Bounding an observable with 2-RDM conditions: 7 electrons in 6 orbitals of the cyanomethyl radical with its C1–C2–N angle at 100°

The cyanomethyl radical (C₂H₂N, SMILES [CH2]C#N, with its heavy atoms numbered from the left), with its C1–C2–N angle set to 100°. Bond lengths in Å: C1–C2 1.35; C2–N 1.16. We keep 7 electrons in 6 atom-centred combinations of ROHF/6-31G orbitals of the doublet, and freeze the other 14. They are 1 = sp(C1→C2), 2 = sp(C2→C1), 3 = sp(N), 4 = p(C2), 5 = p(N), 6 = p(C1).

H = Σ h_pq E_pq + ½ Σ (pq|rs)(E_pq E_rs − δ_qr E_ps), where E_pq = a_p†a_q + b_p†b_q, and a and b annihilate up and down electrons. Our bounds are for this finite model, defined by these rounded integrals, with h_pq = h_qp, (pq|rs) = (qp|rs) = (rs|pq) and all others zero. All energies are in millihartree.
h11 = −2717, h22 = −2941, h33 = −3288, h44 = −2676, h55 = −3150, h66 = −2347, h12 = −646, h13 = 3, h23 = 45, h45 = −151, h46 = −130, h56 = −34
(11|11) = 796, (11|22) = 519, (11|33) = 271, (11|44) = 402, (11|55) = 296, (11|66) = 595, (22|22) = 797, (22|33) = 323, (22|44) = 634, (22|55) = 368, (22|66) = 383, (33|33) = 775, (33|44) = 318, (33|55) = 663, (33|66) = 227, (44|44) = 657, (44|55) = 370, (44|66) = 323, (55|55) = 737, (55|66) = 246, (66|66) = 593
(12|12) = 13, (13|13) = 4, (14|14) = 3, (15|15) = 1, (16|16) = 66, (23|23) = 4, (24|24) = 71, (25|25) = 3, (26|26) = 3, (34|34) = 3, (35|35) = 96, (45|45) = 5, (46|46) = 4
(11|12) = 13, (11|13) = −18, (11|23) = −5, (11|45) = −4, (11|46) = 2, (11|56) = 6, (22|12) = 9, (22|13) = −9, (22|23) = −8, (22|45) = −12, (22|46) = 1, (22|56) = 4, (33|12) = 15, (33|13) = 9, (33|23) = 8, (33|45) = −17, (33|46) = −2, (33|56) = 5, (44|12) = −4, (44|13) = −5, (44|23) = −5, (44|45) = −7, (44|46) = −6, (44|56) = 3, (55|12) = 16, (55|13) = 6, (55|23) = 2, (55|45) = −10, (55|46) = −3, (55|56) = 6, (66|12) = −3, (66|13) = −10, (66|23) = −2, (66|45) = −2, (66|46) = −4, (66|56) = 4
(12|23) = −1, (12|46) = 5, (13|23) = 3, (14|16) = 6, (14|26) = 2, (14|35) = 1, (15|16) = 2, (15|24) = 1, (15|25) = 1, (15|35) = 1, (16|24) = 21, (16|26) = 5, (16|34) = −2, (16|35) = 5, (16|36) = −3, (23|45) = −1, (24|25) = −4, (24|26) = 7, (24|34) = −7, (24|35) = 6, (24|36) = −1, (26|34) = −1, (26|35) = 2, (34|35) = −9

We want two-sided bounds on A = q5q6, a charge correlation of p(N) and p(C1), in the lowest doublet. Which conditions matter for it? The variational 2-RDM (two-electron reduced density matrix) lower bound, or bootstrap, is a semidefinite program. Its unknowns are the one- and two-body moments (expectation values), and it minimizes ⟨H⟩ under conditions that the true state meets. The moments that it finds, the minimizer, need not be those of any state. They can be taken real, and averaged over spin rotations and the changes of orbitals' signs that leave H unchanged. For an open shell, averaging over rotations makes the program smaller but the bound weaker. We start with the sum rules ⟨N⟩ = 7, ⟨E_pq N⟩ = 7⟨E_pq⟩ and ⟨S²⟩ = ¾, and with ⟨O†O⟩ ≥ 0 for every O that removes two electrons (the P condition), adds two (Q) or moves one (G). To bound A, we minimize ⟨A⟩ or ⟨−A⟩ instead, with the ceiling ⟨H⟩ ≤ −13496.79, which is just above the energy of the trial state. At each step we try further conditions, going on to larger ones, up to a limit, if none gains much. We shortlist them by their results, and from that list keep the cheapest that narrows the range at least nine tenths as much as the best. Tables also give the gain in the energy bound.

For orbital 1, say, α1 = a1†a1, β1 = b1†b1, α1′ = 1 − α1, n1 = E11, m1 = 2 − n1, q1 = n1 − 1, S1 is its spin, and s1 projects on single occupation. A configuration lists the number of electrons in each orbital. We compare with a trial state, here the lowest doublet eigenvector, at −13496.794. Its main configurations, with their weights rounded down, are 112111 30.5%, 112021 13.3%, 022111 13.0%, 202111 11.1%, 022021 6.5%, 202021 4.2%. Numbers are computed in floating point unless they are called proved. Proved bounds are rounded outwards. Unproved energies and gains can be off by 1 in their last digit, as we round them so that they add up. Working uses the printed numbers, an expectation value given without working uses the unrounded moments, and a 0 may be a small number rounded.

The trial state has ⟨A⟩ = −0.0439. Adding λA to H, made Hermitian, would change its energy by λ⟨A⟩ − ½χλ² to second order, with χ = 0.136 per hartree. So actual states with a small extra energy g can shift ⟨A⟩ by about √(2χg). P, Q and G bound the energy by −13504.055, which is g = 7.265 below the ceiling, and that suggests a range of ±0.0445. Diagonalizing H + λA for all λ shows that actual doublet states within that g shift it by −0.0553 and +0.0334 at most.

Step 1. The range is −0.0981 to −0.0070, a width of 0.0911. We always look at the end that is further from the trial state's value. Here that is the lower end, the minimizer of ⟨A⟩. We show a few of the moments, rounded, in units of 10⁻⁵. We mostly pick ones that differ a lot from the trial state's, or that A or a test below depends on.
moment | meaning | trial state | minimizer
q6 | excess electrons in p(C1) | −1306 | −7239
s6 | p(C1) singly occupied | 84726 | 78276
q1q5 | excess electrons in sp(C1→C2) times excess electrons in p(N) | −1801 | −409
q5q6 | excess electrons in p(N) times excess electrons in p(C1) | −4388 | −9810
S1·S2 | spin correlation of sp(C1→C2) and sp(C2→C1) | −41260 | −41526
E54 | an electron from p(C2) to p(N) | 78767 | 75704
E64 | an electron from p(C2) to p(C1) | 47223 | 53699
Against the trial state, the minimizer changes the terms of H that move no electrons by +1.76. Among the others, it saves most on moving an electron from p(C2) to p(C1) (−18.68).

In the first two steps we search separately for broken equations ⟨[H, E_pq]⟩ = 0, and may reserve a numbered test for one of them, even if other kinds of test promise more. To find the other numbered tests, we scan thousands of simple inequalities at the minimizer, and pick a few that it breaks, favouring short ones with a large estimated gain. For contrast, we sometimes add one that it meets.

(1) An eigenstate's energy doesn't change to first order when p(C1) is rotated into p(N), so ⟨[H, E56]⟩ = 0. We write out the commutator's largest terms, with the moments as plain numbers, and add the others last.
⟨[H, E56]⟩ = ⟨−209 E64 + 141 E54 − 347 E65n6 − 491 E65m5 − 299 E65q1 − 21 E51E24 + 47 E65q4 + …⟩ = −209(0.53699) + 141(0.75704) − 347(0.13584) − 491(−0.03345) − 299(−0.03471) − 21(−0.38065) + 47(−0.16929) + 9.596 ≈ −16.189, which is impossible.

Erdahl's T2 condition is ⟨O†O + OO†⟩ ≥ 0 for any sum O of products of a creator followed by two annihilators. The three-body terms cancel.
(2) This tests the amplitude for moving an electron from sp(N) to sp(C2→C1) with the T2 operators u = b1†a1a2, v = b1†a1a3 and w = b6†a2a6, writing (u,v) for ⟨u†v + vu†⟩.
(u,u) = ⟨α1β1′α2 + α1′β1α2′⟩ = ⟨β1 − α1β1 + α1α2 − β1α2⟩ = 48385 − 20650 + 117 − 27800 = 52
(v,v) = ⟨α1β1′α3 + α1′β1α3′⟩ = ⟨α1 − α1β1 − α1α3′ + β1α3′⟩ = 48385 − 20650 − 157 + 110 = 27688
(w,w) = ⟨α2α6β6′ + α2′α6′β6⟩ = ⟨β6 + α2α6 − α2β6 − α6β6⟩ = 46380 + 23991 − 26433 − 7242 = 36696
(u,v) = ⟨a2†a3α1 − a2†a3β1⟩ = −2241 − (−1086) = −1155
(u,w) = ⟨a1†b6†b1a6⟩ = −2281
(v,w) = 0
For O = 20u + v + w, (O,O) = 400(52) + 27688 + 36696 + 40(−1155) + 40(−2281) + 2(0) = −52256, which is impossible. The trial state gives 28854.

(3) X = α1 + α2 − α5 takes integer values, so X(X − 1) ≥ 0.
⟨½X(X − 1)⟩ = ⟨α5 + α1α2 − α1α5 − α2α5⟩ = 62729 + 117 − 30874 − 32023 = −51, which is impossible. The trial state gives 111.

T1 is like T2, but for products of three annihilators. T2′ extends T2 by letting each of its two squares add its own single annihilators, on any of the same orbitals, to O. Braces limit O to some orbitals. Three sets in braces give the orbitals for each of O's three factors. The Brillouin conditions are ⟨[H, E_pq]⟩ = 0, which holds in any eigenstate.
A condition's cost is its number of Lagrange multipliers: one for an equation or inequality, and r(r + 1)/2 for each spin block with r rows, which makes 2034 for P, Q and G.
To search for good orbitals for a type of condition, we estimate the gains of many choices for the end that we look at, solve with up to three of the most promising, and list the best for that end. Other candidates may just take the orbitals of a numbered test. In all we solve with 14 conditions, and list 9.
condition | cost | energy gain | least ⟨A⟩ | greatest ⟨A⟩ | width
(1) alone | 1 | 0.000 | −0.0917 | −0.0097 | 0.0820
(3) alone | 1 | 0.001 | −0.0979 | −0.0070 | 0.0909
Brillouin conditions | 15 | 0.000 | −0.0831 | −0.0108 | 0.0723
T1 on {4,5,6} | 37 | 1.012 | −0.0911 | −0.0089 | 0.0822
(3) for every choice of orbitals | 60 | 0.001 | −0.0979 | −0.0070 | 0.0909
T2 on {5,6}†{4}{4,5,6} | 65 | 0.385 | −0.0977 | −0.0079 | 0.0898
T2′ on {1,2} | 81 | 0.000 | −0.0981 | −0.0070 | 0.0911
T2 on {1,6}†{1,6}{2,3} | 172 | 1.152 | −0.0946 | −0.0099 | 0.0847
T1 on {3,4,5,6} | 220 | 1.150 | −0.0904 | −0.0094 | 0.0810
The Brillouin conditions close 0% of the energy gap, but 21% of the range. We keep the Brillouin conditions.

Step 2. We look at the lower end, the minimizer of ⟨A⟩.
moment | meaning | trial state | minimizer
q6 | excess electrons in p(C1) | −1306 | −3602
q1q5 | excess electrons in sp(C1→C2) times excess electrons in p(N) | −1801 | −739
q5q6 | excess electrons in p(N) times excess electrons in p(C1) | −4388 | −8306
S2·S6 | spin correlation of sp(C2→C1) and p(C1) | −2041 | −3356
E54 | an electron from p(C2) to p(N) | 78767 | 79525

(4) This tests the amplitude for moving an electron from p(C2) to p(N) with the T2 operators u = a5†a1a2 and v = a4†a1a2.
(u,u) = ⟨α1α2α5′ + α1′α2′α5⟩ = ⟨α5 + α1α2 − α1α5 − α2α5⟩ = 61965 + 123 − 30112 − 32092 = −116, which is already impossible
(v,v) = ⟨α1α2α4′ + α1′α2′α4⟩ = ⟨α4 + α1α2 − α1α4 − α2α4⟩ = 39945 + 123 − 19756 − 20187 = 125
(u,v) = ⟨a5†a4 − a5†a4α1 − a5†a4α2⟩ = 39763 − 19027 − 20863 = −127
For O = 2u + v, (O,O) = 4(−116) + 125 + 4(−127) = −847, which is impossible. The trial state gives 437.

(5) X = α1 + β1 + α2 + β2 − α5 − 1 takes integer values, so X(X − 1) ≥ 0.
⟨½X(X − 1)⟩ = ⟨1 − α1 − β1 − α2 − β2 + 2 α5 + α1β1 + α1α2 + β1α2 + α1β2 + β1β2 − α1α5 − β1α5 + α2β2 − α2α5 − β2α5⟩ = −63, which is impossible. The trial state gives 116.

(6) Let T = S1 + S2 + S3, the spin of sp(C1→C2), sp(C2→C1) and sp(N), and X = s2 − s1 − s3. If just 2 is singly occupied, X = 1 and a spin is left over, so T² ≥ ¾. Otherwise X ≤ 0. So T² ≥ ¾X.
⟨T² − ¾X⟩ = ⟨(3/2) s1 + (3/2) s3 + 2 S1·S2 + 2 S1·S3 + 2 S2·S3⟩ = (3/2)(55465) + (3/2)(222) + 2(−41523) + 2(−70) + 2(−94) = 156.5, so it holds. The trial state gives 435.

Doublet or quartet limits O to that spin. We can ask that a few orbitals have a positive reduced density matrix, with only the electron numbers and spins that the other orbitals can complete. Its higher moments are new unknowns, shared with any other condition on those orbitals.
We solve with 18 conditions, and list 10.
condition | cost | energy gain | least ⟨A⟩ | greatest ⟨A⟩ | width
(4) alone | 1 | 0.013 | −0.0820 | −0.0108 | 0.0712
(4) with any coefficients | 3 | 0.013 | −0.0820 | −0.0108 | 0.0712
T2′ on {1,2} | 81 | 0.000 | −0.0831 | −0.0108 | 0.0723
density matrix of {1,2,3} | 104 | 0.127 | −0.0830 | −0.0117 | 0.0713
density matrix of {1,2,5} | 104 | 0.551 | −0.0815 | −0.0123 | 0.0692
T2 on {5,6}†{4,5}{5,6} | 126 | 0.881 | −0.0807 | −0.0121 | 0.0686
quartet T2 on {2,4,5,6} | 300 | 0.744 | −0.0805 | −0.0126 | 0.0679
quartet T2 on {1,5,6}†{1,4,5}{2,3,4,5,6} | 666 | 1.682 | −0.0770 | −0.0150 | 0.0620
density matrix of {1,4,5,6} | 846 | 3.736 | −0.0697 | −0.0206 | 0.0491
T1 on {1,2,4,5,6} | 875 | 4.290 | −0.0680 | −0.0210 | 0.0470
We keep the density matrix of {1,4,5,6}.

Step 3. We look at the lower end, the minimizer of ⟨A⟩. The unit is now 10⁻⁴.
moment | meaning | trial state | minimizer
q5q6 | excess electrons in p(N) times excess electrons in p(C1) | −439 | −697
S1·S2 | spin correlation of sp(C1→C2) and sp(C2→C1) | −4126 | −4164
S1·S6 | spin correlation of sp(C1→C2) and p(C1) | 193 | 344
S2·S6 | spin correlation of sp(C2→C1) and p(C1) | −204 | −365
E54 | an electron from p(C2) to p(N) | 7877 | 8025

(7) This tests the spins and occupations of sp(C1→C2), sp(C2→C1) and p(C1) with the T1 operators u = a1a2b6 and v = a1b2a6.
(u,u) = ⟨α1α2β6 + α1′α2′β6′⟩ = ⟨1 − α1 − α2 − β6 + α1α2 + α1β6 + α2β6⟩ = 10000 − 4790 − 5221 − 4861 + 12 + 2124 + 2746 = 10
(v,v) = ⟨α1β2α6 + α1′β2′α6′⟩ = ⟨1 − α1 − β2 − α6 + α1β2 + α1α6 + β2α6⟩ = 10000 − 4790 − 5221 − 4861 + 2787 + 2353 + 2746 = 3014
(u,v) = ⟨−a2†b6†b2a6⟩ = −243
For O = 13u + v, (O,O) = 169(10) + 3014 + 26(−243) = −1614, which is impossible. The trial state gives 1671.

(8) This tests the amplitude for moving an electron from sp(N) to sp(C1→C2) with the T2 operators u = b2†a1a2, v = b2†a2a3 and w = b6†a1a6.
(u,u) = ⟨α1α2β2′ + α1′α2′β2⟩ = ⟨β2 + α1α2 − α1β2 − α2β2⟩ = 5221 + 12 − 2787 − 2438 = 8
(v,v) = ⟨α2β2′α3 + α2′β2α3′⟩ = ⟨α2 − α2β2 − α2α3′ + β2α3′⟩ = 5221 − 2438 − 16 + 9 = 2776
(w,w) = ⟨α1α6β6′ + α1′α6′β6⟩ = ⟨β6 + α1α6 − α1β6 − α6β6⟩ = 4861 + 2353 − 2124 − 681 = 4409
(u,v) = ⟨−a1†a3α2 + a1†a3β2⟩ = −239 + 107 = −132
(u,w) = ⟨−a2†b6†b2a6⟩ = −243
(v,w) = 0
For O = 20u + v + w, (O,O) = 400(8) + 2776 + 4409 + 40(−132) + 40(−243) + 2(0) = −4615, which is impossible. The trial state gives 2866.

The stability condition is ⟨[O†, [H, O]]⟩ ≥ 0 for every combination O of the E_pq, which keeps N and S and so can't lower the energy.
We solve with 17 conditions, and list 9.
condition | cost | energy gain | least ⟨A⟩ | greatest ⟨A⟩ | width
(8) with any coefficients | 6 | 0.856 | −0.0670 | −0.0228 | 0.0442
T1 on {1,2,6} | 37 | 0.371 | −0.0683 | −0.0220 | 0.0463
density matrix of {1,2,6} | 104 | 1.143 | −0.0652 | −0.0241 | 0.0411
(7) for every choice of orbitals | 120 | 0.313 | −0.0687 | −0.0218 | 0.0469
T2 on {2,6}†{1,3}{2,6} | 172 | 0.975 | −0.0668 | −0.0231 | 0.0437
T1 on {1}{2,4,6}{1,2,3,4,6} | 192 | 1.661 | −0.0632 | −0.0271 | 0.0361
T1 on {1,2,3,6} | 220 | 1.029 | −0.0656 | −0.0244 | 0.0412
T2′ on {1,2,3}†{6}{1,2,3} | 396 | 1.394 | −0.0644 | −0.0254 | 0.0390
stability condition | 666 | 0.000 | −0.0697 | −0.0206 | 0.0491
We keep T1 on {1}{2,4,6}{1,2,3,4,6}.

Step 4. We look at the lower end, the minimizer of ⟨A⟩.
moment | meaning | trial state | minimizer
q6 | excess electrons in p(C1) | −131 | −241
s5 | p(N) singly occupied | 6581 | 6262
q5q6 | excess electrons in p(N) times excess electrons in p(C1) | −439 | −632
S2·S6 | spin correlation of sp(C2→C1) and p(C1) | −204 | −260
E54 | an electron from p(C2) to p(N) | 7877 | 8009

(9) This tests the amplitude for moving an electron from sp(N) to sp(C1→C2) with the T1 operators u = a1a2a6, v = a4a5a6 and w = a2a3a6.
(u,u) = ⟨α1α2α6 + α1′α2′α6′⟩ = ⟨1 − α1 − α2 − α6 + α1α2 + α1α6 + α2α6⟩ = 4
(v,v) = ⟨α4α5α6 + α4′α5′α6′⟩ = ⟨1 − α4 − α5 − α6 + α4α5 + α4α6 + α5α6⟩ = 9
(w,w) = ⟨α2α3α6 + α2′α3′α6′⟩ = ⟨α3′ − α2α3′ + α2α6 − α3′α6⟩ = 2540
(u,v) = ⟨a4†a5†a2a1⟩ = 5
(u,w) = ⟨a1†a3 − a1†a3α2 − a1†a3α6⟩ = −102
(v,w) = ⟨a4†a5†a3a2⟩ = 12
For O = 20u − 9v + w, (O,O) = 400(4) + 81(9) + 2540 − 360(5) + 40(−102) − 18(12) = −1227, which is impossible. The trial state gives 729.

We solve with 28 conditions, and list 10. From a long list like this one we also drop some at random, but never the best of all for that end.
condition | cost | energy gain | least ⟨A⟩ | greatest ⟨A⟩ | width
(9) alone | 1 | 0.007 | −0.0632 | −0.0271 | 0.0361
(9) with any coefficients | 6 | 0.026 | −0.0631 | −0.0272 | 0.0359
quartet T2 on {1,2,4,6} | 300 | 0.224 | −0.0622 | −0.0281 | 0.0341
quartet T2 on {1,2,4,5,6}†{1,4,6}{2,4,6} | 465 | 0.306 | −0.0616 | −0.0284 | 0.0332
T2′ on {1,2,6} | 606 | 0.060 | −0.0630 | −0.0274 | 0.0356
T1 on {1,2,4}{1,4,5,6}{2,4,5,6} | 796 | 0.609 | −0.0599 | −0.0299 | 0.0300
all of T1 | 2695 | 1.121 | −0.0558 | −0.0330 | 0.0228
T2′ on {1,2,4,6} | 2928 | 0.837 | −0.0583 | −0.0310 | 0.0273
T2′ on {1,2,3,4,5}†{1,2,5}{1,4,5} | 3705 | 0.715 | −0.0589 | −0.0304 | 0.0285
quartet T2 | 4095 | 0.606 | −0.0594 | −0.0295 | 0.0299
We keep all of T1.

For comparison, we add whole conditions to P, Q and G in place of ours.
condition | cost | energy gap | width | width with the Brillouin conditions too
all of T1 | 2695 | 1.308 | 0.0389 | 0.0313
all of T2′ | 30201 | 0.155 | 0.0132 | 0.0105

For the member of the multiplet with Sz = S, which S₊ annihilates, instead of the average over rotations, P, Q and G alone would cost 5772 and leave an energy gap of 1.883.

For the conditions that we kept, the Lagrange multipliers write A and −A as constants plus terms with nonnegative expectation values (sum-of-squares certificates, too long to print). Rounding them and the trial state, checking in exact arithmetic and rounding the result outwards proves −0.0558 ≤ ⟨A⟩ ≤ −0.0329.